Two equal rooms joined by two doors

The hard box 0 < x < 20, 0 < y < 10 has a thin hard wall at x = 10, open for 0 < y < 1 and 3 < y < 10. Bound the lowest levels of the continuum −∇².

Bounds, including those on the lowest level's shift, are rounded outwards (lower ones down, upper ones up). Gaps and the shift come from the printed numbers.

Without the wall, the first levels are π²/80 = 0.1234 and π²/50 = 0.197392. With the doors shut, the first is π²/50 = 0.197392. At energy E, the mode sin qy with q = mπ/10 has κ = √(q² − E), and with unit value at the wall and zero at both ends, its slope drops there by D = 2κ coth 10κ.

Weinstein's method lowers the levels by relaxing ψ = 0 on the wall to the single condition ∫gψ dy = 0. Take g = 1 on (1, 1.25), 2 on (1.25, 2.75) and 12 on (2.75, 3), so that G = ∫g sin qy dy = [cos(q) + cos(5q/4) + 10 cos(11q/4) − 12 cos(3q)]/q. At E = 0.146:

m | κ | D | G | G²/D ≤
1 | 0.217495i | −0.30025 | 4.1889 | −58.44
2 | 0.498783 | 0.99766 | 5.8250 | 34.02
3 | 0.8615 | 1.723 | 4.092 | 9.72
4 | 1.197 | 2.394 | 0.403 | 0.07
5 | 1.5236 | 3.047 | −2.680 | 2.36
6 | 1.846 | 3.692 | −3.281 | 2.92
7 | 2.1657 | 4.331 | −1.455 | 0.49
8 | 2.484 | 4.968 | 1.024 | 0.22
9 | 2.8015 | 5.603 | 2.109 | 0.80
10 | 3.1183 | 6.237 | 1.026 | 0.17

The later terms add at most 7.32, for a total of at most −0.35. A negative total means that the constraint removes the one level below E, so λ₁ ≥ 0.146. From above, let ψ solve −∇²ψ = Eψ in each room. Across the doors it is piecewise linear, with 0 at the ends and 0 at 0.5, 1 at 3.5 and 2 at 6.5. Its transform is F = [−2 sin(3q) + 5/3 sin(7q/2) + 19/21 sin(13q/2)]/q². At E = 0.15:

m | κ | D | F | F²D ≤
1 | 0.2265i | −0.3771 | 6.8202 | −17.54
2 | 0.49476 | 0.9896 | −3.257 | 10.50
3 | 0.8592 | 1.718 | −1.149 | 2.27
4 | 1.1955 | 2.391 | 0.286 | 0.20
5 | 1.5223 | 3.045 | 0.074 | 0.02
6 | 1.8447 | 3.689 | 0.397 | 0.59
7 | 2.1647 | 4.329 | 0.397 | 0.69
8 | 2.4833 | 4.967 | −0.230 | 0.27
9 | 2.8008 | 5.6016 | −0.34842 | 0.69
10 | 3.1176 | 6.235 | −0.077 | 0.04

The later terms add at most 1.46, for a total of at most −0.81. This has the sign of ∫|∇ψ|² − Eψ², so λ₁ ≤ 0.15. With several functions of each kind the sums become matrices, whose negative eigenvalues count the levels. The first row below starts afresh, with a constant g on each piece of wall and a single hat function in each door, and later rows subdivide these, most finely near the wall's tips. Levels that the first row already fixes to within 0.05% are left out.

functions g, ψ | λ₁ | λ₃ | λ₄ | λ₁'s gap/shift | time
1, 2 | 0.143 to 0.157 | 0.335 to 0.348 | 0.469 to 0.494 | 28% | 0.1 s
6, 5 | 0.1463 to 0.1488 | 0.3386 to 0.3423 | 0.4725 to 0.4808 | 4.9% | 0.2 s
10, 12 | 0.14662 to 0.14703 | 0.3389 to 0.3395 | 0.4728 to 0.4739 | 0.81% | 0.2 s
20, 27 | 0.146721 to 0.146767 | 0.3390 to 0.3391 | 0.4730 to 0.4732 | 0.091% | 0.3 s

The shift of λ₁ from the shut room is 0.05062 to 0.05068, and the table divides by the first. This shift is also the splitting from the lowest odd state, since that ignores the doors.